Can HeH₉¹⁰⁺ as a centred heptagonal bipyramid hold together at any size?

Nucleus 1 (charge 2) is at (0,0,0); nuclei 2–8 (charge 1) are at height z = 0, a from the z axis, at azimuths 0°, 360/7°, …, 2160/7°; nucleus 9 (charge 1) is at (0,0,0.6a); nucleus 10 (charge 1) is at (0,0,−0.6a). They are held fixed. An electron in ℝ³, at distances r₁, …, r₁₀ from them, has H = −½Δ − 2/r₁ − 1/r₂ − … − 1/r₁₀ in atomic units. Does its ground energy E(a), plus the nuclear repulsion, ever fall below He⁺'s −2? If the charges are multiplied by t, below which t* does some size fall under the scaled atom's −2t²?

Bounds are rounded outwards (lower ones down, upper ones up), with coefficients of −1/a² rounded up and sizes after "up to" rounded down. The gap comes from the printed bounds.

The point group D₇h makes the sites within {2–8} and {9,10} equivalent. The repulsion is u/a with u = 4/0.6 + 7/0.868 + 14/1 + 14/1.17 + 1/1.2 + 7/1.56 + 7/1.95, which with exact distances is between 49.6 and 49.7. So HeH₉¹⁰⁺ can be bound only where B = a(−2 − E) exceeds u.

Large a. For any vector field F, ‖∇ψ + Fψ‖² ≥ 0 shows that E is above the least value of W = potential + ½div F − ½F². Take F radial, of size Z(1 − r²/(0.3a)²), within 0.3a of each nucleus Z, and zero elsewhere. There the other charges Z′, at distances xa, attract by at most Φ/a + Gr/a², with Φ = Σ Z′/x and G = Σ Z′/(x(x − 0.3)). So W ≥ −Z²/2 − Φ/a − Gr/a² + (Z²r²/2 − 2Zr)/(0.3a)². Minimizing over r leaves −Z²/2 − Φ/a − (2 + 0.09G/Z)²/(0.18a²). Outside, W is harmonic, and it jumps up on leaving a sphere, so it is no lower. With exact distances and Φ and G rounded up, E is above the least of these:
site 1: Φ = 2/0.6 + 7/1 ≈ 10.34 and G = 2/(0.6×0.3) + 7/(1×0.7) ≈ 21.12, giving −2 − 10.34/a − 48.4/a²;
site 2: Φ = 2/0.868 + 2/1 + 2/1.17 + 2/1.56 + 2/1.95 ≈ 8.33 and G = 2/(0.868×0.568) + 2/(1×0.7) + 2/(1.17×0.866) + 2/(1.56×1.26) + 2/(1.95×1.65) ≈ 10.54, giving −0.5 − 8.33/a − 48.4/a²;
site 9: Φ = 2/0.6 + 7/1.17 + 1/1.2 ≈ 10.17 and G = 2/(0.6×0.3) + 7/(1.17×0.866) + 1/(1.2×0.9) ≈ 18.97, giving −0.5 − 10.17/a − 76.4/a².

Small a. E rises with a (Lieb–Simon) from the united atom's −60.5, so B ≤ u up to a = 49.6/58.5 ≥ 0.84. Birman–Schwinger floors carry that on. They keep one shell of Sturmians a site, and overstate the attraction by giving all later shells the next one's strength, 1/2:
E(0.84) ≥ −21.5 covers a ≤ 49.6/19.5, so up to 2.5.
From 2.5 on, the large-a formula gives B ≤ 37.0 ≤ 49.6. So no size of this HeH₉¹⁰⁺ is bound. It takes one step with one shell (20 ms) and one step with 2 shells (10 ms).

Charges times t, at size a/t, have t² times the energy and t³ times the repulsion, so t* = sup B/u. (Below it the cluster beats one atom and bare nuclei, though it may still break up in other ways.) The floors below use 18 shells, or where starred Neumann bracketing with a sphere around each nucleus. Between rows E rises, and a²E lies above its chord, being a minimum of functions linear in a. That gives a ceiling on B throughout the stretch from the row before. The last column, from Gaussians, is uncertified.
a | E ≥ | B ≤ | B ≤, throughout | B ≈
0.4 | −22.22 | 8.1 | 8.9 | 8.1
0.8 | −13.85 | 9.5 | 9.5 | 9.5
1.2 | −10.32 | 10.0 | 10.0 | 10.0
1.6 | −8.373 | 10.2 | 10.2 | 10.2
2 | −7.148 | 10.3 | 10.4 | 10.3
2.4 | −6.310 | 10.4 | 10.4 | 10.3
3.2 | −5.248 | 10.4 | 10.5 | 10.3
4 | −4.614 | 10.5 | 10.6 | 10.3
4.8 | −4.198 | 10.6 | 10.6 | 10.3
6.4 | −3.699 | 10.9 | 11.0 | 10.3
8 | −3.425 | 11.4 | 11.5 | 10.3
9.6 | −3.268 | 12.2 | 12.2 | 10.3
12 | −3.146 | 13.8 | 13.8 | 10.3
16 | −2.829* | 13.3 | 14.1 | 10.3
Beyond 16, the large-a formula gives B ≤ 13.4. As a → ∞, He⁺'s 1s orbital takes B to its Φ, at least 10.3. The ceiling 14.1 comes from 12 ≤ a ≤ 16. So 10.3/49.7 ≤ t* ≤ 14.1/49.6, or t* is in [0.207, 0.285], a gap of 38% of the lower end.